Closed-walk bounds for the Γ-matrix Kitaev model on a bond-depleted simple cubic lattice, K = (1, 1, 1, 1)

Spins 3/2, each with five anticommuting Hermitian matrices Γ that square to 1, sit on an infinite simple cubic lattice with 1/3 of its bonds removed. Its 3D cell has six sites (A1 to A4, B1, B2), and A4(0,−1,0) is A4 shifted by (0,−1,0) cells. Each cell's twelve bonds form four symmetry classes:
class 1, K₁ = 1: A1–A2, A3–A4(0,−1,0) (making dimers)
class 2, K₂ = 1: A1–B2(0,0,−1), A2–B1(0,1,0), A3–B2, A4–B1 (making three-site paths)
class 3, K₃ = 1: A1–A2(1,0,0), A3–A4(1,−1,0) (making dimers)
class 4, K₄ = 1: A1–B1, A2–B2(0,1,−1), A3–B1, A4–B2 (making three-site paths)
A site uses a different Γ for each of its bonds in H = Σ K ΓᵢΓⱼ. Bound the ground-state energy per site, e, without assuming a flux sector.

Bounds are rounded outwards (lower ones down, upper ones up), and any percentage after “over” down. Gaps come from the printed bounds.

Kitaev's mapping turns H into free Majorana fermions with conserved bond signs uᵢⱼ = −uⱼᵢ = ±1. For the best signs, e = −⟨|ε|⟩/2, averaged over the eigenvalues ε of Mᵢⱼ = iKuᵢⱼ. Row sums show |ε| ≤ 4. The moments μₙ = ⟨εⁿ⟩ count closed walks, and odd loops cancel against their reverses. Let w₁, w₂ be the mean product of iu around these loops, from −1 (π flux) to 1:
w₁: A3–B1–A4–B2, two squares a cell
w₂: A1–A2–B1(0,1,0)–A3(0,1,0)–A4–B1, two hexagons a cell
With ΣK² = 4 at A1 and 4 at B1,
  μ₂ = 4
  μ₄ = 28 + (8/3)w₁
  μ₆ = 232 + 48w₁ + 4w₂
  μ₈ = 6284/3 + 672w₁ + 96w₂ + (256/3)v
where −1 ≤ v ≤ 1 averages the 30 further loops a cell that 8 steps can trace.

Cauchy–Schwarz gives e ≥ −√μ₂/2 ≥ −1.0000. An even polynomial that touches t = |ε| from above at 3/2 and 3 uses more:
  8019 + 6075t² − 432t⁴ + 16t⁶ − 13122t = (2t − 3)²(t − 3)²(99 + 36t + 4t²) ≥ 0.
Averaging gives 13122⟨|ε|⟩ ≤ 23935 − 384w₁ + 64w₂, which is at most 24383, at w₁ = −1 and w₂ = 1. So e ≥ −24383/26244 > −0.9291.

For a trial sector, take u = 1 along each bond as listed, but −1 on A2–B1(0,1,0), A1–A2(1,0,0) and A4–B2, repeated in every cell. Then w₁ = −1 and w₂ = 1, and this sector has μ₄ = 76/3 and μ₆ = 188. Hölder's inequality gives e ≤ −√(μ₂³/μ₄)/2 ≤ −0.7947, and polynomials under |ε| of degree 8, 12 and 32 give −0.8874, −0.9038 and −0.9141. An uncertified band sum is −0.9146.

Any even polynomial above |ε| on [0, 4] bounds e from below once every loop is given its worst flux. A linear program picks one of each degree, and Sturm's theorem checks it. An entry keeps the bound of an earlier polynomial, of the same or a lower degree, where that is higher. The last two columns describe the uncertified optimum, and like the gap they use the loop relations.
degree | loop types | e ≥ | with loop relations | relative gap to −0.9141 | touches at t | w₁, w₂
2 | 0 | −1.0000 | −1.0000 | 9.4% | 2.0 | –
4 | 1 | −0.9647 | −0.9647 | 5.5% | 1.8, 4.0 | −1
6 | 2 | −0.9250 | −0.9250 | 1.2% | 1.2, 2.8 | −1, 1
8 | 12 | −0.9250 | −0.9232 | 1.0% | 1.2, 2.7, 4.0 | −1, 1
10 | 44 | −0.9235 | −0.9174 | 0.36% | 1.0, 2.1, 2.9 | −0.96, 1
12 | 211 | −0.9235 | −0.9162 | 0.23% | 0.9, 1.8, 2.9, 4.0 | −1, 1
The 5582 loop relations at degree 12 are among the linear inequalities that follow when two loops' signs fix that of a third.

The best lower bound is the table's entry for degree 12 with loop relations, from a separate polynomial that isn't printed. So −0.9162 ≤ e ≤ −0.9141. At degree 12 with the loop relations, w₁ ≥ −0.84 would force e ≥ −0.9140, so over 92% of those squares have π flux; and w₂ ≤ 0.73 would force e ≥ −0.9139, so over 86% of those hexagons have zero flux.